Temple and Schur bounds for V₄ as a three-armed star

Site 1 is V³⁺ (s = 1); sites 2, 3, 4 are V⁴⁺ (s = 1/2). H = Σ J Sᵢ·Sⱼ over 3 bonds (model values, cm⁻¹):
J = 80 on 1–3
J = 70 on 1–2
J = 40 on 1–4
Bound E(S), the lowest energy of total spin S, and find the ground state's spin.

Bounds are rounded outwards (lower ones down, upper ones up), and the squared elements w and the terms of Schur's sum are rounded up. Errors and differences come from the printed numbers.

With S(…) summing spins, H is H₀ = 70 S₁·S(2,3,4) plus V = 10 S₁·S₃ − 30 S₁·S₄. If S(2,4) and S(2,3,4) have spins a and b, H₀ has Kambe's levels ε = −35 b(b+1) + 35 S(S+1) − 70. Piece by piece,
  10 S₁·S₃ ≥ −10×(1/2)×(1 + 1) = −10
  −30 S₁·S₄ ≥ −30×1×(1/2) = −15
So V ≥ −10 − 15 = −25.

By Weyl, a sector's nth level is at least its nth ε − 25; ρ is this bound for n = 2. Its first Kambe state has ⟨H⟩ = η ≥ E, where each bond of V adds J × projection factors × the dot product of the groups it joins. V's squared elements w to other states follow from 6j symbols, and only nonzero ones are listed. Temple gives E ≥ η − Σw/(ρ − η) if η < ρ. The Schur complement gives E ≥ L if L < ρ and Σ w/(ε − 25 − L) ≤ η − L.

S = 1/2, 3 multiplets: (a, b) = (1, 3/2) at ε = −175, (0, 1/2) at −70, (1, 1/2) at −70.
  η = −175 + 10×(1/3)×(−5/2) − 30×(1/3)×(−5/2) = −475/3, between −158.334 and −158.333, and ρ = −95.
  To (0, 1/2) at −70: w = 30²×1/6 = 150
  To (1, 1/2) at −70: w = (2×10 + 30)²×1/18 < 138.9
  Temple: E ≥ −158.334 − 288.9/63.333 ≥ −162.90.
  Schur: L = −162.61 works, as 150/67.61 + 138.9/67.61 ≤ 2.219 + 2.055 = 4.274 ≤ 4.276.

S = 3/2, 3 multiplets: (a, b) = (1, 3/2) at ε = −70, (0, 1/2) at 35, (1, 1/2) at 35.
  η = −70 + 10×(1/3)×(−1) − 30×(1/3)×(−1) = −190/3, between −63.334 and −63.333, and ρ = 10.
  To (0, 1/2) at 35: w = 30²×5/12 = 375
  To (1, 1/2) at 35: w = (2×10 + 30)²×5/36 < 347.3
  Temple: E ≥ −63.334 − 722.3/73.333 ≥ −73.19.
  Schur: L = −72.13 works, as 375/82.13 + 347.3/82.13 ≤ 4.566 + 4.229 = 8.795 ≤ 8.796.

Diagonalization certifies −162.012 ≤ E(1/2) ≤ −162.011. Errors from that upper end, relative to η − E ≈ −158.333 + 162.011 = 3.678, with Schur and Ritz keeping the lowest Kambe states exactly:
  Weyl: ≥ −200 (1033%)
  Temple: ≥ −162.90 (24%)
  1 state: ≥ −162.61 (16%), ≤ −158.333 (100%)
With the true second level, about −84.01, in place of ρ, Temple's formula would give −158.333 − 288.9/74.323 ≈ −162.22, an error of 5.7%.

For other spins Weyl gives E(5/2) ≥ 80 from (1, 3/2). So S = 1/2 is lowest, by between −72.13 + 162.011 = 89.881 and −63.333 + 162.012 = 98.679 cm⁻¹.